Two protons and six neutrons in the 0f7/2 shell with an attraction in J = 4 pairs alone: bounds on the lowest I = 10, T = 2 level

Two protons and six neutrons occupy one j = 7/2 orbit, a finite basis of 16 states. In MeV,
H = −n₄,
where n_J counts the pairs of angular momentum J = 0, …, 7 (isospin 1 for even J, 0 for odd). The lowest level thus has as many J = 4 pairs as its quantum numbers permit. Bound E, the lowest of the three levels with total spin I = 10 and isospin T = 2.

Bounds are rounded outwards (lower ones down, upper ones up), and the certificate's collected terms down. Gaps and percentages come from the printed numbers.

⟨H⟩ depends only on the mean n_J ≥ 0, so minimizing it under any conditions that every state obeys bounds E from below. There are 8·7/2 = 28 pairs, so E ≥ 28·(−1) = −28. Written as a sum over pairs, T² fixes Y = n₀ + n₂ + n₄ + n₆ at T(T + 1)/2 + 3·8·6/8 = 21. Likewise I² fixes X = 2 n₁ + 6 n₂ + 12 n₃ + 20 n₄ + 30 n₅ + 42 n₆ + 56 n₇ at I(I + 1) + 8·6·j(j + 1) = 110 + 756 = 866. These sum rules give −18.55, at n₄ = 204/11, n₆ = 27/11 and n₇ = 7.

The square of the rank-k multipole operator (k = 2, …, 7) can't be negative. Recoupled into pairs, it is G_k = 8 + 2 Σ R_k(J) n_J ≥ 0, with R_k(J) = −8(−1)^J{7/2 7/2 J; 7/2 7/2 k} (a 6j symbol). The isovector one (k ≥ 1) is G′_k = 24 + 2 (Σ_(J even) − 3 Σ_(J odd)) R_k(J) n_J ≥ 0. The SO(5) quasi-spin Casimir gives n₀ = [(8 − v)(14 − v)/4 + t(t + 1) − 6]/8 at seniority v and reduced isospin t. State counting allows (v, t) = (4, 1) and (4, 0), with n₀ = 3/4 and 1/2, so 1/2 ≤ n₀ ≤ 3/4.

Of these 15 inequalities the minimum violates five. Each step imposes the violated one that raises the bound most. Only the closest runners-up are named, and bounds come from the unrounded minima.
1. G₅ = 8 − (6006 n₀ + 286 n₁ − 3146 n₂ + 78 n₃ + 2678 n₄ − 2178 n₅ + 742 n₆ − 98 n₇)/3003 is −8.92 there. Imposing G₅ ≥ 0 gives E ≥ −12.34, at n₂ ≈ 3.79, n₄ ≈ 12.34, n₆ ≈ 4.87 and n₇ = 7. In its place, G′₁ (which was −21) would give −14.87, G₆ (which was −4.5) would give −15.91 and G′₂ (which was −9.6) would give −16.64.
2. Imposing n₀ ≥ 1/2 gives E ≥ −11.20, at n₀ = 1/2, n₂ ≈ 3.91, n₄ ≈ 11.20, n₆ ≈ 5.39 and n₇ = 7. In its place, G₆ (which was −3.0) would give −11.65, G′₁ (which was −21) would give −11.81 and G′₂ (which was −3.5) would give −12.22.
3. G′₁ = 24 − (126 n₀ − 354 n₁ + 102 n₂ − 234 n₃ + 46 n₄ − 18 n₅ − 42 n₆ + 294 n₇)/63 is −20.6 there. Imposing G′₁ ≥ 0 gives E ≥ −10.68, at n₀ = 1/2, n₂ ≈ 1.98, n₄ = 523/49, n₅ = 81/26, n₆ ≈ 7.85 and n₇ = 101/26. In its place, G₆ (which was −1.3) would give −10.90.
4. G₂ = 8 + (210 n₀ + 170 n₁ + 98 n₂ + 10 n₃ − 70 n₄ − 110 n₅ − 70 n₆ + 98 n₇)/105 is −1.14 there. Imposing G₂ ≥ 0 gives E ≥ −10.47, at n₀ = 1/2, n₁ ≈ 0.1945, n₂ ≈ 2.107, n₄ ≈ 10.461, n₅ ≈ 2.711, n₆ ≈ 7.932 and n₇ ≈ 4.094.
Now all 15 hold. For a certificate, subtract the conditions with rounded multipliers, collect terms, and give all 28 pairs the lowest coefficient:
H ≥ H − 0.56981 G₅ − 1.7107 (n₀ − 1/2) − 0.10925 G′₁ − 0.18595 G₂ − 0.17975 (Y − 21) − 0.021821 (X − 866)
≥ 14.8590 − 0.9043 n₀ − 0.9044 n₁ − 0.9043 n₂ − 0.6706 n₃ − 0.9043 n₄ − 0.9044 n₅ − 0.9044 n₆ − 0.9043 n₇
≥ 14.8590 − 28·0.9044 ≥ −10.47.
Leaving out one group at a time, the linear program falls to −13.44 without the odd-rank G_k, to −11.10 without seniority, to −10.90 without the G′_k and to −10.68 without the even-rank G_k.

Trial states in this sector bound E from above. One of greatest G₂, with n_J ≈ 0.50, 0.60, 3.66, 1.06, 5.91, 1.78, 10.92, 3.57, gives E ≤ −5.91. The best I = 10, T = 2 vector in 5 determinants (10 ms), with n_J ≈ 0.50, 0.21, 3.04, 1.15, 7.30, 2.12, 10.16, 3.52, gives E ≤ −7.30. The best vector's excess of 3.17 MeV over −10.47 comes from the certificate's terms (multiplier times value in the unrounded state), led by 0.56981·2.76 for G₅ (50%), 0.10925·9.13 for G′₁ (31%), 0.18595·1.72 for G₂ (10%) and 0.2338·1.15 for n₃ (8%). The other 1% is rounding.

For O of the form a†a†a† (T1) or a†a†a (T2), the three-body terms of O†O + OO† ≥ 0 cancel, which leaves 37 matrix conditions on the n_J, of size ≤ 8. Step 4 violates twelve, above all T2 at rank 5/2 and isospin 1/2. That one implies −16 n₀ + 84 n₁ + 30 n₂ + 179 n₃ − 29 n₄ + 22 n₅ + 11 n₆ − 39 n₇ ≥ 0, where step 4 has −245, and this cut alone gives −9.44. With all 37, a minimum (uncertified) has n_J ≈ 0.50, 0.21, 2.66, 1.07, 8.39, 1.85, 9.44, 3.87.
conditions | E ≥ | gap | time
sum rules | −18.55 | 2045% | <1 ms
linear program | −10.47 | 576% | 2 ms
+ T1 | −9.28 | 360% | 30 ms
+ T2 | −8.40 | 200% | 60 ms
Gaps to the upper bound are shares of the 0.55 MeV of binding below −6.75, the mean energy of all T = 2 states. So −8.40 ≤ E ≤ −7.30 MeV, with the lower bound from the T2 row, whose own certificate isn't printed.

Nearby spins have these numbers of levels, two lower bounds and upper bound.
I | levels | linear program | + T1, T2 | E ≤
5 | 7 | −12.10 | −10.03 | −8.31
6 | 9 | −11.88 | −9.79 | −8.48
7 | 5 | −11.62 | −9.52 | −8.03
8 | 6 | −11.30 | −9.20 | −8.29
9 | 3 | −10.90 | −8.84 | −7.17
10 | 3 | −10.47 | −8.40 | −7.30
11 | 1 | −9.56 | −7.29 | −6.06
12 | 1 | −9.46 | −7.09 | −5.94
A further trial vector, of unrestricted spin, puts the lowest T = 2 level at or below −9.08. Run on all 13 possible spins, listed or not, the linear program excludes none. Adding T1 and T2 leaves I ≤ 8, the least bound among the rest being −8.84 at I = 9.